Three different atoms in a one-dimensional trap

Atoms A, B and C of masses 1, 2 and 4 move on a continuous line, each in a harmonic trap with ħ = ω = 1. Pairs repel by gδ(x − x′), with g(AB) = 3, g(AC) = 0.5 and g(BC) = 0.5. E is the lowest level of even parity of the internal motion, without the centre of mass's ½.

Bounds are rounded outwards (lower ones down, upper ones up). Gaps come from the printed numbers.

In mass-scaled coordinates this is a plane oscillator, where a pair of reduced mass μ makes a δ line of strength γ = g√μ: 3√(2/3) = 2.4495 for AB, 0.5√(4/5) = 0.44721 for AC and 0.5√(4/3) = 0.57735 for BC. Each ordering fills a wedge of angle φ, with cos²φ = (2/3) × (4/5)/1² = 8/15 (43.089°) for BAC, cos²φ = (2/3) × (4/3)/2² = 2/9 (61.874°) for ABC and cos²φ = (4/5) × (4/3)/4² = 1/15 (75.037°) for ACB. Free levels are 1, 3, 3, 3, 5, 5, 5, 5, …, and hard cores on all three pairs give 1 + 180°/75.037° in ACB, so 1 ≤ E ≤ 3.399.

In the free state with (0, 0) quanta along and across AB, √π V = 2.4495 + 0.44721 + 0.57735 ≈ 3.474, so first order estimates 1 + 3.474/√π = 2.960.

Weinstein weakens each line by letting it act on only n Hermite modes. With G their free resolvent, each negative eigenvalue of 1/γ + G(ε) is a level lifted above ε. Take ε = 1.94 and the mode exp(−x²/2), which leaves 1.44 for the motion across. On one line G = Γ(−0.47)/2Γ(0.03) = −0.0543. Between lines √π G = Σⱼ C(2j, j) 4⁻ʲ cos²ʲφ/(2j + 1 − ε):
AB and AC: −1/0.94 + (4/15)/1.06 + (8/75)/3.06 + (32/675)/5.06 + (224/10125)/7.06 + …, so the whole series gives G = −0.4304
AB and BC: −1/0.94 + (1/9)/1.06 + (1/54)/3.06 + (5/1458)/5.06 + 0.000667/7.06 + …, so G = −0.5372
AC and BC: −1/0.94 + (1/30)/1.06 + (1/600)/3.06 + (1/10800)/5.06 + 5.40×10⁻⁶/7.06 + …, so G = −0.5821.
On AB, AC and BC, 1/γ + G = [[0.4082 − 0.0543, −0.4304, −0.5372], [−0.4304, 2.2361 − 0.0543, −0.5821], [−0.5372, −0.5821, 1.7321 − 0.0543]], with eigenvalues −0.0080, 1.66 and 2.57. Of one free level under 1.94, none can stay, so E ≥ 1.94. At 1.99, [[0.399, −0.393, −0.504], [−0.393, 2.227, −0.551], [−0.504, −0.551, 1.723]] lifts zero of one, too few.

Rayleigh–Ritz with polynomials in each wedge's polar coordinates gives upper bounds. Gaps are relative to the shift from 1, about 1.03.
n | trial functions | lower | upper | gap | time
1 | 7 | 1.944 | 2.033 | 8.6% | 0.095 s
2 | 19 | 2.016 | 2.028 | 1.2% | 0.11 s
4 | 61 | 2.0252 | 2.0277 | 0.24% | 0.13 s
8 | 127 | 2.02696 | 2.02765 | 0.067% | 0.19 s
16 | 271 | 2.02743 | 2.02765 | 0.021% | 0.42 s
32 | 433 | 2.027577 | 2.027649 | 0.0070% | 1.0 s
So 2.027577 ≤ E ≤ 2.027649. Eight modes give 1.472 without AB (whose trial ⟨V⟩ is 0.211), 1.860 without AC (whose trial ⟨V⟩ is 0.132) and 1.778 without BC (whose trial ⟨V⟩ is 0.193).

The same methods enclose the other low levels of this symmetry.
level | free | bounds (lower at n = 8) | all cores hard
second | 3 | [3.266208, 3.266215] | 1 + 180°/61.874° ≈ 3.909 in ABC
third | 3 | [3.66642, 3.66655] | 1 + 180°/43.089° ≈ 5.177 in BAC
fourth | 3 | [3.9141, 3.9157] | 3 + 180°/75.037° ≈ 5.399 in ACB
fifth | 5 | [5.123421, 5.123423] | 1 + 360°/75.037° ≈ 5.798 in ACB
sixth | 5 | [5.247122, 5.247143] | 3 + 180°/61.874° ≈ 5.909 in ABC

Scaling all couplings:
g(AB), g(AC), g(BC) | lower at n = 16 | upper
0.3, 0.05, 0.05 | 1.1807303 | 1.1807321
1.5, 0.25, 0.25 | 1.677791 | 1.677869
6, 1, 1 | 2.40505 | 2.40541
30, 5, 5 | 3.11269 | 3.11287